Rydberg blockade on a 16-site patch of the honeycomb lattice, at detuning Δ = 0

16 atoms sit on a triangular grid of spacing 1 (dots are empty):
   .   1   .   .   .
 2   .   3   .   .
   4   5   .   6   7
 .   .   8   9   .
  10  11   .  12  13
14   .  15   .   .
   .  16   .   .   .
A radius of 1.3 blockades 15 pairs: 1–3, 2–4, 3–5, 4–5, 5–8, 6–7, 6–9, 8–9, 8–11, 9–12, 10–11, 10–14, 11–15, 12–13, 15–16. No such pair may be doubly excited. In units of half the Rabi frequency, H = −Σ σˣᵢ − Δk on the allowed configurations, where k counts excited atoms and Δ = 0. Bound the lowest energy E₀.

Bounds, including those on Hψ/ψ, ⟨k⟩ and the cliques' levels, are rounded outwards (lower ones down, upper ones up). Widths come from the printed bounds.

Keeping the blockade only inside the cliques {1,3}, {2,4}, {5,8}, {6,7}, {9}, {10,14}, {11}, {12,13}, {15,16} enlarges the space, which can only lower the energy. Each clique is then a superatom whose drive grows as √size, with lowest level −√2 > −1.415 and −√1 = −1, so E₀ ≥ −7×1.415 − 2×1 = −11.905.

Off-diagonal elements are ≤ 0, so E₀ ≥ min Hψ/ψ for any ψ > 0 (Barta). The N(k) configurations with k excitations leave at most F(k) atoms free to be excited. Take ψ = 0.75ᵏ. Then Hψ/ψ (last column) is lowest for an excited set that leaves the most free:
k | N | such a set | its free atoms | F | −k/0.75 − 0.75F ≥
0 | 1 | {} | {1…16} | 16 | −12
1 | 16 | {1} | {2,4…16} | 14 | −11.84
2 | 105 | {1,2} | {5…16} | 12 | −11.67
3 | 368 | {1,2,5} | {6,7,9…16} | 10 | −11.5
4 | 748 | {1,2,5,7} | {9…16} | 8 | −11.34
5 | 891 | {1,2,5,7,9} | {10,11,13,14,15,16} | 6 | −11.17
6 | 591 | {1,2,5,7,9,13} | {10,11,14,15,16} | 5 | −11.75
7 | 187 | {1,2,5,7,9,13,14} | {11,15,16} | 3 | −11.59
8 | 18 | {1,2,5,7,9,11,13,14} | {16} | 1 | −11.42
9 | 1 | {1,2,5,7,9,11,13,14,16} | {} | 0 | −12
So this ψ gives E₀ ≥ −12.00. From above, ψ = 0.7ᵏ weights the rows by N×0.49ᵏ ≈ 1, 7.84, 25.2, 43.3, 43.1, 25.2, 8.18, 1.27, 0.0598, 0.00163. The unrounded weights give ⟨k⟩ ≥ 3.512, so E₀ ≤ −(2/0.7)⟨k⟩ ≤ −10.03.

Now let ψ be any function of k. Barta gives E₀ ≥ −11.45 if every ratio r(k) = ψ(k+1)/ψ(k) has F(k)r(k) ≤ 11.45 − k/r(k−1). Rounding each down:
  r(0) = 11.45/16 → 0.715
  r(1) = (11.45 − 1/0.715)/14 → 0.717
  r(2) = (11.45 − 2/0.717)/12 → 0.721
  r(3) = (11.45 − 3/0.721)/10 → 0.728
  r(4) = (11.45 − 4/0.728)/8 → 0.744
  r(5) = (11.45 − 5/0.744)/6 → 0.788
  r(6) = (11.45 − 6/0.788)/5 → 0.767
  r(7) = (11.45 − 7/0.767)/3 → 0.774
  r(8) = (11.45 − 8/0.774)/1 → 1.114
and finally 11.45 − 9/1.114 ≈ 3.4 ≥ 0. This is a tridiagonal eigenproblem with squared off-diagonals (k+1)F(k) = 16, 28, 36, 40, 40, 36, 35, 24, 9. Rayleigh's upper bound replaces F(k) by its mean (k+1)N(k+1)/N(k), giving 16, 2²×105/16 ≈ 26.3, 3²×368/105 ≈ 31.5, 4²×748/368 ≈ 32.5, 5²×891/748 ≈ 29.8, 6²×591/891 ≈ 23.9, 7²×187/591 ≈ 15.5, 8²×18/187 ≈ 6.16, 9²×1/18 ≈ 4.50.

Or each excited atom brings its own factor:
atoms | neighbours | factor | true occupation ≈
1, 2, 7, 13, 14, 16 | 1: {3} | 0.79 | 0.34
3, 4, 6, 10, 12, 15 | 3: {1,5} | 0.61 | 0.14
5, 9, 11 | 5: {3,4,8} | 0.79 | 0.19
8 | 8: {5,9,11} | 0.61 | 0.14
Of the 2926 configurations, none is worse than the first of these three:
  {3,4,6,8,10,12,15} excited, none free: −7/0.61 ≥ −11.476
  {1,2,5,7,9,11,13,14,16} excited, none free: −9/0.79 ≥ −11.393
  none excited, all free: −9×0.79 − 7×0.61 ≥ −11.380
So E₀ ≥ −11.476, against −12.00 with one factor.

Barta's and Rayleigh's bounds, each optimized separately, with parameters counted after symmetry and widths relative to the 10.1875 that driving provably gains:
  ψ(k), from the two tridiagonal eigenvalues (9 parameters): [−11.4416, −10.0460], 14%
  a factor per excited atom (4 parameters): [−11.4018, −10.1546], 12%
  × a function of k (12 parameters): [−10.9598, −10.1574], 7.9%
  × a factor per free atom (15 parameters): [−10.3467, −10.1850], 1.6%
  × pair factors at distance 2 in the blockade graph (18 parameters, 0.1 s): [−10.3101, −10.1852], 1.2%
  eigenvector (all 2926 configurations): [−10.1876, −10.1875]

Elsewhere ψ(k) gives [−3.60, −3.47] at Δ = −4, [−23.13, −20.17] at Δ = 2 and [−180.46, −180.22] at Δ = 20. For large Δ the ends approach −9Δ − 9/Δ and −9Δ − 4.50/Δ.